A sum of squares for three coupled anharmonic coordinates

(a) A particle in three dimensions has H = −∇² + V with V = 4x⁴ + 9y⁴ − 4x²y − xz/4 + y²/4 + yz + 2z² (ħ²/2m = 1). E₀ is its lowest energy. Enclose E₀ between a sum of squares and a Gaussian.
(b) As in (a), with V = 9x⁴ + 9y⁴ − 4x²y − xz/4 + y²/4 + yz + 2z².

Bounds are rounded outwards (lower ones down, upper ones up). Gaps and percentages come from the rounded numbers as printed.

(a) For any real vector field W, H = ΣAᵢ†Aᵢ + U with Aᵢ = ∂ᵢ + Wᵢ and U = V + div W − |W|². So E₀ ≥ min U.

W = (5x/4, 5y/4, 5z/4) has div W = 15/4 and |W|² = 25x²/16 + 25y²/16 + 25z²/16, so
  U = 4x⁴ + 9y⁴ − 4x²y − 25x²/16 − xz/4 − 21y²/16 + yz + 7z²/16 + 15/4
    = 4(x² − y²/4 − y/4 − 107/384)² + (35/4)(y² − y/35 − 97/480)² + 2(xy − x/2)² + (1/6)(x − 3z/4)² + (148/105)(y + 105z/296 − 553/2368)² + (197/1184)(z + 553/788)² + 147427/50432
and E₀ ≥ 147427/50432 > 2.92.

Upper bound. Let ψ² be Gaussian with covariance C = [[α, κ, λ], [κ, β, ν], [λ, ν, δ]] and mean (x₀, y₀, z₀), so that its kinetic energy is tr C⁻¹/4. Here ⟨V⟩ = 4x₀⁴ + 24x₀²α + 12α² + 9y₀⁴ + 54y₀²β + 27β² − 4x₀²y₀ − 8x₀κ − 4y₀α − x₀z₀/4 − λ/4 + y₀²/4 + β/4 + y₀z₀ + ν + 2z₀² + 2δ. With α = 1/4, β = 1/6, δ = 1/3, κ = 0, λ = 1/150, ν = −1/75, x₀ = 0, y₀ = 1/20 and z₀ = −1/75, E₀ ≤ (1869/1868 + 2811/1868 + 5625/7472) + (3/4 + 123609/160000 − 1/20 − 1/600 + 203/4800 − 7/500 + 3752/5625) < 5.43.

So 2.92 ≤ E₀ ≤ 5.43, a gap of 47% of the zero-point energy (5.32). Numerically (uncertified) E₀ ≈ 5.297. On the same scale the lower bound misses it by 45%, and the upper by 2.5%.

(b) W = (5x/4, 5y/4, 5z/4) has div W = 15/4 and |W|² = 25x²/16 + 25y²/16 + 25z²/16, so
  U = 9x⁴ + 9y⁴ − 4x²y − 25x²/16 − xz/4 − 21y²/16 + yz + 7z²/16 + 15/4
    = 9(x² − y²/9 − y/9 − 41/288)² + (80/9)(y² − y/80 − 187/1280)² + 2(xy − x/2)² + (1/2)(x − z/4)² + (71/80)(y + 40z/71 − 203/1136)² + (283/2272)(z + 203/283)² + 952097/289792
and E₀ ≥ 952097/289792 > 3.28.

W = (2x, 2y, z) has div W = 5 and |W|² = 4x² + 4y² + z², so
  U = 9x⁴ + 9y⁴ − 4x²y − 4x² − xz/4 − 15y²/4 + yz + z² + 5
    = 9(x² − y²/9 − y/9 − 7/27)² + (80/9)(y² − y/80 − 569/1920)² + 2(xy − x/2)² + (1/6)(x − 3z/4)² + (71/80)(y + 40z/71 − 187/568)² + (1419/2272)(z + 34/129)² + 1793/516
and E₀ ≥ 1793/516 > 3.47.

Upper bound. Here ⟨V⟩ = 9x₀⁴ + 54x₀²α + 27α² + 9y₀⁴ + 54y₀²β + 27β² − 4x₀²y₀ − 8x₀κ − 4y₀α − x₀z₀/4 − λ/4 + y₀²/4 + β/4 + y₀z₀ + ν + 2z₀² + 2δ. With α = 1/6, β = 1/6, δ = 1/3, κ = 0, λ = 0, ν = 0, x₀ = 0, y₀ = 0 and z₀ = 0, E₀ ≤ (3/2 + 3/2 + 3/4) + (3/4 + 3/4 + 1/24 + 2/3) = 143/24 < 5.96.

So 3.47 ≤ E₀ ≤ 5.96, a gap of 43% of the zero-point energy (5.84). Numerically (uncertified) E₀ ≈ 5.839. On the same scale the lower bounds 3.28 and 3.47 miss it by 44% and 41%, and the upper by 2.1%.